Ground-state energy of soft matter in the plane with the double-Gaussian potential exp(−1.5r²) − 0.25 exp(−4.5r²)

Identical classical particles lie in the plane at mean density 1, with the pair energy v(r) = exp(−1.5r²) − 0.25 exp(−4.5r²). They may coincide. Bound e₀, the infimum of the energy per particle e over all periodic configurations, with any cell and any number of particles in it.

Bounds are rounded outwards (lower ones down, upper ones up). Unless stated otherwise, gaps come from the printed bounds.

Poisson summation gives, for any smooth and rapidly falling radial h,
e = [ĥ(0) − h(0)]/2 + ½ Σ n (v − h)(r) + ½ Σ m ĥ(k),
where n is the mean number of partners at distance r, m ≥ 0 is the Bragg intensity at |k| > 0 (1 for each reciprocal vector of a lattice), and transforms use exp(−2πik·x). The first term is Cohn and Kumar's bound if h ≤ v and ĥ ≥ 0. Numerically v̂(0) = 1.91986, and v̂ dips to −0.019 at k = 0.91, so h = v isn't allowed. The triangular crystal has its first Bragg shell at 1.075, and putting that at the dip would take (1.075/0.91)² = 1.4 particles per site.

The best trial crystal from a wider scan, and four of its rivals, with each pair on a site costing v(0) = 0.75. Both v and e use the unrounded r, and e covers all shells, with the tail bounded.
crystal | per site | first three r (n) on other sites | v(r) | e, at most
triangular | 1 | 1.075 (6), 1.861 (6), 2.149 (6) | 0.176, 0.00554, 0.000980 | 0.5462
square | 1 | 1 (4), 1.414 (4), 2 (4) | 0.220, 0.0498, 0.00248 | 0.5475
triangular | 2 | 1.52 (12), 2.632 (12), 3.039 (12) | 0.0313, 3.07×10⁻⁵, 9.60×10⁻⁷ | 0.5630
honeycomb | 1 | 0.877 (3), 1.52 (6), 1.755 (3) | 0.307, 0.0313, 0.00986 | 0.5707
square | 2 | 1.414 (8), 2 (8), 2.828 (8) | 0.0498, 0.00248, 6.14×10⁻⁶ | 0.5840
Thick alternating slabs of two crystals do better: triangular with 2 per site (volume 0.89 per particle, e ≤ 0.6504) and triangular with 1 per site (volume 1.03 per particle, e ≤ 0.5170). The lever rule gives them 3/14 and 11/14 of the particles, so e₀ ≤ 0.5456.

A certificate of degree 3. With x = 0.6πr² and y = πk²/0.6, the transform takes x, x², x³ times e⁻ˣ to 1 − y, 2 − 4y + y², 6 − 18y + 9y² − y³ times 0.6^(−1) e⁻ʸ. So
h = (0.7497 + 0.2508x + 0.05959x² − 0.007467x³) e⁻ˣ has
ĥ = 0.6^(−1) (1.074878 − 0.354754y − 0.007613y² + 0.007467y³) e⁻ʸ.
Interval arithmetic proves h ≤ v and ĥ ≥ 0. It's nearly tight at r = 0 (v = 0.7500, h = 0.7497), r = 1.31 (v = 0.07611, h = 0.07605) and k = 0.91 (ĥ = 4.9×10⁻⁵). With ĥ(0) = 1.7915 it gives e₀ ≥ 0.520.

Higher degrees, verified in the same way, with the best of five widths. Gaps are relative to the correlation energy, 0.4143, by which the upper bound undercuts the 0.9599 of uncorrelated particles. The shells (uncertified) are the first with a weight over 0.001 in the relaxed optimum, the cheapest n, m ≥ 0 that obey Poisson's formula to that degree. No configuration need have them.
degree | x/πr² | r (n) | k (m) | lower bound | gap | seconds (for that width)
3 | 0.6 | 0 (0.44), 1.307 (9.19) | 0.907 (6.44) | 0.5213 | 5.9% | 0.02
7 | 0.6 | 0 (0.46), 1.299 (8.8), 2.329 (14.2) | 0.891 (6.04), 1.613 (11.1) | 0.5234 | 5.4% | 0.03
15 | 0.6 | 0 (0.46), 1.297 (8.75), 2.252 (9.05) | 0.89 (6), 1.546 (6.27) | 0.5236 | 5.3% | 0.08
27 | 1.2 | 0 (0.46), 1.298 (8.75), 2.247 (8.75) | 0.89 (6), 1.542 (6) | 0.5236 | 5.3% | 0.1
Degree 41 gave no better verified bound. So 0.5236 ≤ e₀ ≤ 0.5456.

The gap, from unrounded values, shell by shell in the best trial state (within a slab, m is multiplied by its density):
crystal, per site | shell | n or m | share of gap
triangular, 2 | r = 0 | 1 | under 0.1%
triangular, 2 | r = 1.434 | 12 | 3.2%
triangular, 2 | k = 0.805 | 6.74 | 11.4%
triangular, 2 | k = 1.395 | 6.74 | 0.6%
triangular, 1 | r = 1.091 | 6 | 42.2%
triangular, 1 | r = 1.889 | 6 | 4.9%
triangular, 1 | k = 1.059 | 5.83 | 22.5%
triangular, 1 | k = 1.834 | 5.83 | under 0.1%
The density difference between the slabs, which is intensity near k = 0, supplies 14.8%. Farther shells supply 0.4%.

The last h also proves e₀ ≥ 0.8986ρ − 0.375 at every density ρ. If no two particles are closer than r₀, h ≤ v is only needed beyond it, and degree 41 gives e ≥ 0.5332 for r₀ = 0.3, e ≥ 0.5411 for r₀ = 0.5 and e ≥ 0.5447 for r₀ = 0.7. That isn't enough to prove that particles must cluster.

The relaxed optimum ignores that particles are indivisible. Its shells, unrounded, give the count X in a random disc of area 1.5 the variance 0.172, but an integer with that mean has at least 0.25. Averaging (X − 1)(X − 2) ≥ 0 gives Yamada's condition Σ n γ(r) ≥ 1, where γ is the overlap of two such windows, which ends at r = 1.382. So h + λγ ≤ v adds 0.5λ to the bound. With λ ≈ 0.065 and a new h of degree 27, 0.5255 ≤ e₀ ≤ 0.5456, which closes 8.6% of the gap. The first shells move to r (n) = 0 (0.46), 1.254 (6.35), 1.485 (2.95), 2.356 (13.2).